Testing a local energy checked on a grid for a quadratic-plus-quartic potential on the half-line

(a) A particle on the half-line x > 0, with ψ(0) = 0, has H = −d²/dx² + V with V = 4x⁴ − x²/4 (ħ²/2m = 1). E₀ is its lowest energy. Writing ψ = xf(x) makes f a radial function in 3 dimensions, with ∇²f = f″ + 2f′/x and weight x². Let C be the least value of Hξ/ξ at x = 1, 2 and 3, where ξ > 0 stands for f and has −ξ′/ξ = 2x². Prove or refute the claim E₀ ≥ C.
(b) As in (a), with V = 4x⁴ − x² and −ξ′/ξ = 2x² − 1.
(c) As in (a), with V = 4x⁴ − 2x² and −ξ′/ξ = 2x² − 1.

Bounds are rounded outwards (lower ones down, upper ones up). Gaps and percentages come from the rounded numbers as printed.

(a) The local energy is 4x⁴ − x²/4 + 8x − 4x⁴ = 8x − x²/4, with the values
  x = 1: −1/4 + 8 = 31/4
  x = 2: −1 + 16 = 15
  x = 3: −9/4 + 24 = 87/4
so C = 31/4 = 7.75. But as x → 0 it tends to 0, which is lower, so Barta's inequality with ξ does not give C.

The state f = e^(−ax²/2) has ⟨xⁿ⁺²⟩/⟨xⁿ⟩ = (n + 3)/(2a), and kinetic energy 3a/2. So ⟨H⟩ = 3a/2 + 15/a² − 3/(8a), which has a minimum near a = 2.68, and a = 3 gives E₀ ≤ 9/2 + 5/3 − 1/8 = 145/24 < 6.042. That is less than C, so the claim is false.

A valid lower bound. For real W(x), integrating ‖f′ + Wf‖² by parts gives H = A†A + U, with A = d/dx + W and U = V + div W − W², where div W = W′ + 2W/x (it is enough to treat f that vanish near x = 0). As A†A ≥ 0, E₀ ≥ inf U, and a number lies under U if the difference can be written with no negative term. With W = kx² + bx + a, U = (4 − k²)x⁴ − 2bkx³ − (2ak + b² + 1/4)x² + (4k − 2ab)x + 3b − a² + 2a/x, and inf U is largest near a = 0.212, b = 1.06 and k = 1.40. For W = 7x²/5 + 21x/20 + 9/40,
  div W = 28x/5 + 63/20 + 9/(20x) and W² = 49x⁴/25 + 147x³/50 + 693x²/400 + 189x/400 + 81/1600
  U = 51x⁴/25 − 147x³/50 − 793x²/400 + 2051x/400 + 4959/1600 + 9/(20x)
  x(U − 185/32) = 51x⁵/25 − 147x⁴/50 − 793x³/400 + 2051x²/400 − 4291x/1600 + 9/20 = (x − 1)²[(51/25)x(x − 1/2)² + (159/50)(x − 17/48)² + 829/38400] + (21/256)(x − 3/5)² ≥ 0
so E₀ ≥ 185/32 > 5.781.

So 5.781 ≤ E₀ ≤ 6.042, a gap of 4.4% of the zero-point energy (5.89). Numerically (uncertified) E₀ ≈ 5.8887. On the same scale the lower bound misses it by 1.8%, and the upper by 2.6%. C = 7.75 lies above the numerical E₀ by 32% of that scale.

(b) The local energy is 4x⁴ − x² + (8x − 2/x) − (4x⁴ − 4x² + 1) = 3x² + 8x − 1 − 2/x, with the values
  x = 1: 3 + 8 − 1 − 2 = 8
  x = 2: 12 + 16 − 1 − 1 = 26
  x = 3: 27 + 24 − 1 − 2/3 = 148/3
so C = 8. But at x = 1/2 it is 3/4 + 4 − 1 − 4 = −1/4, which is lower, so Barta's inequality with ξ does not give C.

The state f = e^(−ax²/2) has ⟨xⁿ⁺²⟩/⟨xⁿ⟩ = (n + 3)/(2a), and kinetic energy 3a/2. So ⟨H⟩ = 3a/2 + 15/a² − 3/(2a), which has a minimum near a = 2.59, and a = 5/2 gives E₀ ≤ 15/4 + 12/5 − 3/5 = 111/20 = 5.55. That is less than C, so the claim is false.

A valid lower bound. With W = kx² + bx + a, U = (4 − k²)x⁴ − 2bkx³ − (2ak + b² + 1)x² + (4k − 2ab)x + 3b − a² + 2a/x, and inf U is largest near a = 0.229, b = 0.859 and k = 1.47. For W = 17x²/12 + 11x/12 + 5/24,
  div W = 17x/3 + 11/4 + 5/(12x) and W² = 289x⁴/144 + 187x³/72 + 103x²/72 + 55x/144 + 25/576
  U = 287x⁴/144 − 187x³/72 − 175x²/72 + 761x/144 + 1559/576 + 5/(12x)
  x(U − 107/20) = 287x⁵/144 − 187x⁴/72 − 175x³/72 + 761x²/144 − 7613x/2880 + 5/12 = (x − 2/5)²[(x − 1)²(287x/144 + 59/60) + 2(x − 9/10)² + 79x/3600 + 1/2000] + 571x/72000 + 1/18750 ≥ 0
so E₀ ≥ 107/20 = 5.35.

So 5.350 ≤ E₀ ≤ 5.550, a gap of 3.6% of the zero-point energy (5.51). Numerically (uncertified) E₀ ≈ 5.4487. On the same scale the lower bound misses it by 1.8%, and the upper by 1.8%. C = 8 lies above the numerical E₀ by 46% of that scale.

(c) The local energy is 4x⁴ − 2x² + (8x − 2/x) − (4x⁴ − 4x² + 1) = 2x² + 8x − 1 − 2/x, with the values
  x = 1: 2 + 8 − 1 − 2 = 7
  x = 2: 8 + 16 − 1 − 1 = 22
  x = 3: 18 + 24 − 1 − 2/3 = 121/3
so C = 7. But at x = 1/2 it is 1/2 + 4 − 1 − 4 = −1/2, which is lower, so Barta's inequality with ξ does not give C.

The state f = e^(−ax²/2) has ⟨xⁿ⁺²⟩/⟨xⁿ⟩ = (n + 3)/(2a), and kinetic energy 3a/2. So ⟨H⟩ = 3a/2 + 15/a² − 3/a, which has a minimum near a = 2.47, and a = 5/2 gives E₀ ≤ 15/4 + 12/5 − 6/5 = 99/20 = 4.95. That is less than C, so the claim is false.

A valid lower bound. With W = kx² + bx + a, U = (4 − k²)x⁴ − 2bkx³ − (2ak + b² + 2)x² + (4k − 2ab)x + 3b − a² + 2a/x, and inf U is largest near a = 0.254, b = 0.575 and k = 1.58. For W = 8x²/5 + x/2 + 3/10,
  div W = 32x/5 + 3/2 + 3/(5x) and W² = 64x⁴/25 + 8x³/5 + 121x²/100 + 3x/10 + 9/100
  U = 36x⁴/25 − 8x³/5 − 321x²/100 + 61x/10 + 141/100 + 3/(5x)
  x(U − 709/150) = 36x⁵/25 − 8x⁴/5 − 321x³/100 + 61x²/10 − 199x/60 + 3/5 = (x − 1)²[(x − 1/2)²(36x/25 + 1417/600) + (69/200)(x − 1/6)²] + x⁴/75 ≥ 0
so E₀ ≥ 709/150 > 4.726.

So 4.726 ≤ E₀ ≤ 4.950, a gap of 4.4% of the zero-point energy (5.08). Numerically (uncertified) E₀ ≈ 4.8335. On the same scale the lower bound misses it by 2.1%, and the upper by 2.3%. C = 7 lies above the numerical E₀ by 43% of that scale.